Bounds without integrals for a particle on the 4-sphere

(a) A particle on the unit 4-sphere has H = −∇² + V with V = cos θ + 4 cos²θ (ħ²/2m = 1), where θ is the angle from a pole. E₀ is its lowest energy. Enclose E₀ between the extremes of local energies.
(b) As in (a), with V = cos θ + 6 cos²θ.
(c) As in (a), with V = cos θ + 16 cos²θ.

Bounds are rounded outwards (lower ones down, upper ones up). Gaps and percentages come from the rounded numbers as printed.

(a) The ground state has no node, so work among functions of θ alone. Here ∇²ψ = ψ″ + 3ψ′ cot θ, with weight sin³θ. With c = cos θ ∈ [−1, 1], V = 4c² + c.

The positive function φ = exp(−∫W dθ) has the local energy U = Hφ/φ = V + div W − W², where div W = W′ + 3W cot θ. Barta's inequality gives E₀ ≥ inf U. If φ has finite energy, its energy is an average of U, so E₀ ≤ sup U too.

With W = ac sin θ, U = a²c⁴ + (−a² + 5a + 4)c² + c − a, and inf U is largest near a = −0.522. For W = −(c/2) sin θ,
  div W = 1/2 − 5c²/2 and W² = c²/4 − c⁴/4
  U = c⁴/4 + 5c²/4 + c + 1/2
  U − 3/10 = c⁴/4 + 5c²/4 + c + 1/5 = (5/4)(c + 2/5)² + c⁴/4 ≥ 0
so E₀ ≥ 3/10 = 0.3.

The same form can make sup U small instead. For W = −c sin θ,
  div W = 1 − 5c² and W² = c² − c⁴
  U = c⁴ − 2c² + c + 1
  7/6 − U = −c⁴ + 2c² − c + 1/6 = (c − 1/4)²[(1 − c)(c + 3/2) + 133/464] + (3/116)(c − 35/24)² ≥ 0
so E₀ ≤ 7/6 < 1.167. Here φ is smooth and bounded.

With W = (bc + a) sin θ, U = b²c⁴ + 2abc³ + (a² − b² + 5b + 4)c² + (−2ab + 4a + 1)c − a² − b, and inf U is largest near a = −0.191 and b = −0.725. For W = (−18c/25 − 19/100) sin θ,
  div W = −18c²/5 − 19c/25 + 18/25 and W² = −324c⁴/625 − 171c³/625 + 4823c²/10000 + 171c/625 + 361/10000
  U = 324c⁴/625 + 171c³/625 − 823c²/10000 − 21c/625 + 6839/10000
  U − 27/40 = (324/625)(c² + 19c/72 − 1/8)² + 7c²/625 + (3c/5000 + 1/1250) ≥ 0
so E₀ ≥ 27/40 = 0.675.

The same form can make sup U small instead. For W = (−4c/5 − 1/4) sin θ,
  div W = −4c² − c + 4/5 and W² = −16c⁴/25 − 2c³/5 + 231c²/400 + 2c/5 + 1/16
  U = 16c⁴/25 + 2c³/5 − 231c²/400 − 2c/5 + 59/80
  4/5 − U = (16/25)(c + 1)(1 − c)(c + 5/16)² ≥ 0
so E₀ ≤ 4/5 = 0.8. Here φ is smooth and bounded.

So 0.675 ≤ E₀ ≤ 0.800, a gap of 16% of the zero-point energy (0.762). Numerically (uncertified) E₀ ≈ 0.6999. On the same scale the lower bounds 0.300 and 0.675 miss it by 52% and 3.3%, and the upper bounds 1.167 and 0.800 by 61% and 13%.

(b) With c = cos θ ∈ [−1, 1], V = 6c² + c.

With W = ac sin θ, U = a²c⁴ + (−a² + 5a + 6)c² + c − a, and inf U is largest near a = −0.847. For W = −(2c/3) sin θ,
  div W = 2/3 − 10c²/3 and W² = 4c²/9 − 4c⁴/9
  U = 4c⁴/9 + 20c²/9 + c + 2/3
  U − 11/20 = 4c⁴/9 + 20c²/9 + c + 7/60 = (15/7)(c + 7/30)² + 4c⁴/9 + 5c²/63 ≥ 0
so E₀ ≥ 11/20 = 0.55.

The same form can make sup U small instead. For W = −(7c/5) sin θ,
  div W = 7/5 − 7c² and W² = 49c²/25 − 49c⁴/25
  U = 49c⁴/25 − 74c²/25 + c + 7/5
  3299/2160 − U = −49c⁴/25 + 74c²/25 − c + 55/432 = (c − 1/6)²[(1 − c)(49c/25 + 196/75) + 11/60] + (67/1350)(1 − c) ≥ 0
so E₀ ≤ 3299/2160 < 1.528. Here φ is smooth and bounded.

With W = (bc + a) sin θ, U = b²c⁴ + 2abc³ + (a² − b² + 5b + 6)c² + (−2ab + 4a + 1)c − a² − b, and inf U is largest near a = −0.173 and b = −1.04. For W = (−21c/20 − 7/40) sin θ,
  div W = −21c²/4 − 7c/10 + 21/20 and W² = −441c⁴/400 − 147c³/400 + 343c²/320 + 147c/400 + 49/1600
  U = 441c⁴/400 + 147c³/400 − 103c²/320 − 27c/400 + 1631/1600
  U − 59/60 = (c − 1/3)²[(441/400)(c + 1/2)² + 3/200] + (3/800)(c + 1) ≥ 0
so E₀ ≥ 59/60 > 0.983.

The same form can make sup U small instead. For W = (−6c/5 − 1/4) sin θ,
  div W = −6c² − c + 6/5 and W² = −36c⁴/25 − 3c³/5 + 551c²/400 + 3c/5 + 1/16
  U = 36c⁴/25 + 3c³/5 − 551c²/400 − 3c/5 + 91/80
  6/5 − U = (36/25)(c + 1)(1 − c)(c + 5/24)² ≥ 0
so E₀ ≤ 6/5 = 1.2. Here φ is smooth and bounded.

So 0.983 ≤ E₀ ≤ 1.200, a gap of 20% of the zero-point energy (1.07). Numerically (uncertified) E₀ ≈ 1.0300. On the same scale the lower bounds 0.550 and 0.983 miss it by 45% and 4.4%, and the upper bounds 1.528 and 1.200 by 47% and 16%.

(c) With c = cos θ ∈ [−1, 1], V = 16c² + c.

With W = ac sin θ, U = a²c⁴ + (−a² + 5a + 16)c² + c − a, and inf U is largest near a = −2.17. For W = −2c sin θ,
  div W = 2 − 10c² and W² = 4c² − 4c⁴
  U = 4c⁴ + 2c² + c + 2
  U − 15/8 = 4c⁴ + 2c² + c + 1/8 = 2(c + 1/4)² + 4c⁴ ≥ 0
so E₀ ≥ 15/8 > 1.87.

The same form can make sup U small instead. For W = −(7c/2) sin θ,
  div W = 7/2 − 35c²/2 and W² = 49c²/4 − 49c⁴/4
  U = 49c⁴/4 − 55c²/4 + c + 7/2
  11/3 − U = −49c⁴/4 + 55c²/4 − c + 1/6 = (3/2)(c − 1/3)² + (49/4)c²(c + 1)(1 − c) ≥ 0
so E₀ ≤ 11/3 < 3.67. Here φ is smooth and bounded.

With W = (bc + a) sin θ, U = b²c⁴ + 2abc³ + (a² − b² + 5b + 16)c² + (−2ab + 4a + 1)c − a² − b, and inf U is largest near a = −0.122 and b = −2.34. For W = (−23c/10 − 1/8) sin θ,
  div W = −23c²/2 − c/2 + 23/10 and W² = −529c⁴/100 − 23c³/40 + 8439c²/1600 + 23c/40 + 1/64
  U = 529c⁴/100 + 23c³/40 − 1239c²/1600 − 3c/40 + 731/320
  U − 89/40 = (c − 1/4)²[(529/100)(c + 7/23)² + 3/200] + (89/3200 − 19c/800) ≥ 0
so E₀ ≥ 89/40 > 2.22.

The same form can make sup U small instead. For W = (−16c/5 − 1/4) sin θ,
  div W = −16c² − c + 16/5 and W² = −256c⁴/25 − 8c³/5 + 4071c²/400 + 8c/5 + 1/16
  U = 256c⁴/25 + 8c³/5 − 4071c²/400 − 8c/5 + 251/80
  16/5 − U = (256/25)(c + 1)(1 − c)(c + 5/64)² ≥ 0
so E₀ ≤ 16/5 = 3.2. Here φ is smooth and bounded.

So 2.22 ≤ E₀ ≤ 3.20, a gap of 41% of the zero-point energy (2.40). Numerically (uncertified) E₀ ≈ 2.384. On the same scale the lower bounds 1.87 and 2.22 miss it by 21% and 6.8%, and the upper bounds 3.67 and 3.20 by 54% and 34%.